Boundary terms in a cluster bound for the extended Hubbard model on the triangular tube at n = 5/3

Spin-½ electrons move on an infinite one-dimensional lattice with sites A, B and C in each cell. Each cell's bonds, with the far end's cell offset in brackets, are of two types:
  α (legs): A–A(1), B–B(1), C–C(1), with t = 1
  β (rungs): A–B, A–C, B–C, with t = 1.5
Each site has four bonds.

  H = Σ_bonds [−t T_ij + V n_i n_j] + Σ_sites U d_i,

with T_ij = Σ_σ (c†_iσ c_jσ + h.c.), n_i = n_i↑ + n_i↓ and d_i = n_i↑ n_i↓. Here V = −0.5 and U = 12. There are n = 5/3 electrons per site, or 5 per cell, and e is the ground-state energy per site.

Take the cluster A0 B0 A1 B1 C1 C2, with sites numbered 1 to 6 in that order. Sites are named by position, so B1 is site B of cell 1. Which equalities between the means of equivalent operators raise its lower bound on e most, starting from equal weights?

Bounds are rounded outwards (lower ones down, upper ones up). Gaps and percentages come from the printed numbers.

Averaging a ground state over the lattice's symmetries keeps its energy and gives equivalent terms equal means. All sites are equivalent. So if a cluster operator h has the same total coefficient, for each type of term, as one cell of H − μ Σ n_i, then 3e − 5μ = ⟨h⟩, which is at least the lowest level λ of h over all sectors of particle number and Sᶻ. Each bound has its own best μ, and a cluster's means refer to a mixture of the lowest states of h with the right density. The cluster has the bonds α 13 24 56, β 12 34 35 45. Equal weights give
  h = −(T_13 + T_24 + T_56) − 1.125(T_12 + T_34 + T_35 + T_45) + 6(d_1 + d_2 + d_3 + d_4 + d_5 + d_6) − 0.5(n_1 n_3 + n_2 n_4 + n_5 n_6) − 0.375(n_1 n_2 + n_3 n_4 + n_3 n_5 + n_4 n_5) − μ[0.5(n_1 + n_2 + n_3 + n_4 + n_5 + n_6)],
and e ≥ 4.0453 at μ ≈ 11.08. The largest sector has 400 states. Some of the means that should agree are (uncertified)
  d_1 0.668, d_3 0.768, d_5 0.661, d_6 0.466;
  T_13 0.519, T_56 0.851;
  n_1 n_3 2.884, n_5 n_6 2.253;
  T_12 0.631, T_34 0.242, T_35 0.274;
  n_1 n_2 2.685, n_3 n_4 3.114, n_3 n_5 2.922;
  n_1 1.668, n_3 1.768, n_5 1.661, n_6 1.466.

Upper bounds come from trial states. Uncorrelated sites, filled at random so as to minimize just the on-site terms, have energy 47/9. A Hartree–Fock state (local spins up to 0.17, a net spin of 0.17 per site) gives e ≤ 4.3343. Matrix-product states of bond dimension 16, 40 and 100 give e ≤ 4.2960, 4.2778 and 4.2726. A gap is the distance from a lower bound to 4.2726, relative to the energy 47/9 − 4.2726 ≈ 0.9496 gained over the uncorrelated sites.

If operators F and G are equivalent in the lattice, a multiple of F − G may be added to h, and the best one forces ⟨F⟩ = ⟨G⟩. Below, operators are averaged over the permutations generated by (1 2)(3 4). For the five types of operator whose means disagree most, among simple ones on up to three orbitals, imposing just the most violated relation gives
  n_1 n_3 n_4 − n_3 n_5 n_6, with mean 1.087: e ≥ 4.0651;
  n_3 T_12 − n_1 T_35, with mean 0.747: e ≥ 4.0920;
  n_5 T_12 − n_6 T_34, with mean 0.747: e ≥ 4.0796;
  n_3 T_56 − n_5 T_13, with mean 0.676: e ≥ 4.0679;
  n_1 T_56 − n_6 T_13, with mean 0.643: e ≥ 4.0671.
Each step below makes such trials and keeps the best, reoptimizing all coefficients. An arrow is a translation, and ~ another symmetry.
step | F | G | their sites | ⟨F⟩, ⟨G⟩ before | both after | lower bound | its rise as a share of the starting gap
1 | n_3 T_12 | n_1 T_35 | A1 A0 B0 ~ A0 A1 C1 | 1.229, 0.482 | 0.774 | 4.0920 | 21%
2 | n_1 n_2 | n_3 n_5 | A0 B0 ~ A1 C1 | 3.025, 2.547 | 2.718 | 4.1154 | 10%
3 | n_5 T_12 | n_6 T_34 | C1 A0 B0 → C2 A1 B1 | 0.614, 0.343 | 0.511 | 4.1234 | 3.5%
4 | n_1 n_5 n_6 | n_1 n_3 n_6 | A0 C1 C2 ~ A0 A1 C2 | 4.348, 4.303 | 4.335 | 4.1236 | 0.1%
5 | n_1 n_3 n_4 | n_3 n_5 n_6 | A0 A1 B1 ~ A1 C1 C2 | 4.335, 4.332 | 4.333 | 4.1236 | 0%

At step 2 the largest mismatch, 0.740 between n_1 n_2 n_3 and n_3 n_5 n_6, would have gained 0.0138, against 0.0234 for the one kept. Steps 1, 3, 4 and 5 bring in operators that h did not contain. Rounded to three decimals, the final certificate, at μ = 11.083, adds to h
  0.365(n_3 T_12 − n_1 T_35) + 0.263(n_1 n_2 − n_3 n_5) + 0.19(n_5 T_12 − n_6 T_34) + 0.031(n_1 n_5 n_6 − n_1 n_3 n_6) + 0.021(n_1 n_3 n_4 − n_3 n_5 n_6).
With 0, 1, 2, … electrons the lowest levels are about 0.00, −8.32, −16.17, −22.69, −28.78, −34.30, −39.03, −41.31, −42.50, −42.96, −43.044, −42.74, −42.50. The proved minimum gives e ≥ [−43.0440 + 11.083 × 5]/3 ≥ 4.1236.

Optimizing the weights of H's terms imposes 12 relations and gives 4.1236. Whole families, with S_i the spin at i, P_ij = c†_i↑ c†_i↓ c_j↓ c_j↑ + h.c., X_ij = Σ_σ (c†_iσ c_jσ + h.c.) n_i,−σ, Y_ij = Σ_σ (c†_iσ c_jσ + h.c.)(n_i,−σ − n_j,−σ)², S_ij = ½ c†_i σ c_j + h.c. (σ being the Pauli matrices) and R_kij = c†_k↑ c†_k↓ (c_i↓ c_j↑ + c_j↓ c_i↑) + h.c., add next to nothing to that. The trials were of T_ij, n_i n_j, S_i·S_j, P_ij, X_ij, Y_ij, n_i d_j, d_i d_j, n_k T_ij, S_k·S_ij, R_kij, d_k T_ij, n_k n_i n_j, n_k S_i·S_j and d_k S_i·S_j, each alone, and of those on two orbitals together.

The gap 0.1490 of the best bound splits among the terms of H by the difference of their uncertified means:
term | coefficient per site | mean in the bound | in the best trial state | part of the gap
d_i | 12 | 0.66667 | 0.66973 | 0.037
T_ij on α bonds | −1 | 0.66537 | 0.52953 | 0.136
n_i n_j on α bonds | −0.5 | 2.66667 | 2.74021 | −0.037
T_ij on β bonds | −1.5 | 0.33333 | 0.32199 | 0.017
n_i n_j on β bonds | −0.5 | 2.75520 | 2.76323 | −0.004

Result: 4.1236 ≤ e ≤ 4.2726, a gap of 16%. The lower bound comes from step 5, as worked above. The best mean-field energy found, 4.3343, is too high by 0.0617 to 0.2107.